Ground state of 18 particles with the inverse-cube repulsion 1/r³ in a hard-walled disc

18 identical classical particles are confined to the disc ρ ≤ 1 in 2 dimensions. Each of the 153 pairs adds v = 1/r³, with r the straight-line distance. Enclose the lowest energy E₀ over all configurations.

Bounds, including the cost of any other n, are rounded outwards (lower ones down, upper ones up). Gaps come from the printed bounds.

The tangent in r² at r = 1.46 gives v ≥ 0.8033 − 0.22612r² (rounded outwards). All points lie in a ball of squared radius 1, so Σ_pairs r² ≤ 324, and E₀ ≥ 49. A regular 18-gon at ρ = 1 has the distances 0.347, 0.684, 1, 1.286, 1.532, 1.732, 1.879, 1.97, 2. Unrounded, they give v = 23.9, 3.12, 1.00, 0.471, 0.278, 0.192, 0.151, 0.131, 0.125, so E₀ ≤ 528.

The best of 600 numerical descents (one mirror line), with its particles grouped by ρ, and with distances and energies from the unrounded positions:
particles | ρ | azimuths φ (°) | nearest r | Σv within
5 | 0.453 | 39 111 183 255 327 | 0.533 | 40.853
13 | 1 | 0 28 56 83 111 139 166 194 221 249 277 304 332 | 0.47 to 0.48 | 146.917
Pairs between rows add 108.261. The total, verified and rounded up, gives E₀ ≤ 296.04.

Let K(x, x′) = Σ_m K_m(ρ, ρ′) cos m(φ − φ′). If each K_m is a positive semidefinite form in a few functions of ρ, then Σ_ij K, with i = j included, is a sum of squares. Subtracting it and sharing the one-body terms among the pairs gives E₀ ≥ 153 min [v − 2K(x, x′) + W(x) + W(x′)] with W = −K(x, x)/17. With functions adapted to the trial configuration above, a semidefinite program picks K at sampled positions, and the minimum is then bounded rigorously on small cells that cover all positions. Its dual, the relaxed optimum, is a pair distribution that no configuration need have. The table gives its (uncertified) particle count and mean ρ in zones cut midway between the rows above. Gaps are relative to 18a|v′(a)| = 501, with a = 0.476 the median nearest distance.
functions for m = 0, 1, … | relaxed optimum | lower bound | gap | seconds
3 2 1 1 | 1.05 at 0.06, 16.95 at 1 | 136 | 32% | 5.3
4 2 2 2 1 1 1 | 3.56 at 0.39, 14.44 at 1 | 246.0 | 10% | 6.4
5 4 3 3 2 2 2 1 1 1 | 4.73 at 0.44, 13.27 at 1 | 290.88 | 1.0% | 6.6
7 5 5 5 4 4 3 3 2 2 2 1 1 1 1 | 5 at 0.45, 13 at 1 | 295.71 | 0.066% | 7.5
9 8 7 7 6 6 5 5 4 4 4 3 3 2 2 2 2 1 1 1 1 | 5 at 0.45, 13 at 1 | 295.79 | 0.050% | 11

A harmonic costs nothing on a thin ring where its own sum vanishes. On the trial's largest row, the unrounded angles give Σ_ij cos m(φ − φ′) = 5×10⁻⁹, 5×10⁻⁷, 4×10⁻⁵, 0, 0.01, 5×10⁻⁸, 7×10⁻⁸, 0.01, 0, 0.0004, 1×10⁻⁵, 6×10⁻⁷, 168.92, 9×10⁻⁷ for m = 1 to 14. Most of the best kernel's gap of 0.25 is lost in passing from sampled positions to whole cells.

The number n of particles with ρ < 0.71875 is 5 in the trial and 5 in the best kernel's relaxed optimum. Once n is fixed, pairs with two, one or no particles there can have separate minima. For n = 5 a new kernel gives 10 × 1.42404 + 65 × 1.97572 + 78 × 1.96362 ≥ 295.82. One more kernel is made for n = 0 to 4 together and one for n = 6 to 18 together (30 s in all), and each n takes the best bound from any kernel, the earlier ones included:
n | E, at least
0 to 2 | 333.77
3 | 320.74
4 | 304.46
5 | 295.82
6 | 301.31
7 | 307.97
8 to 18 | 301.81
Every ground state thus has n = 5, and any other n costs at least 5.2 more. In all, 295.82 ≤ E₀ ≤ 296.04, a gap of 0.044% against the tangent's 49%.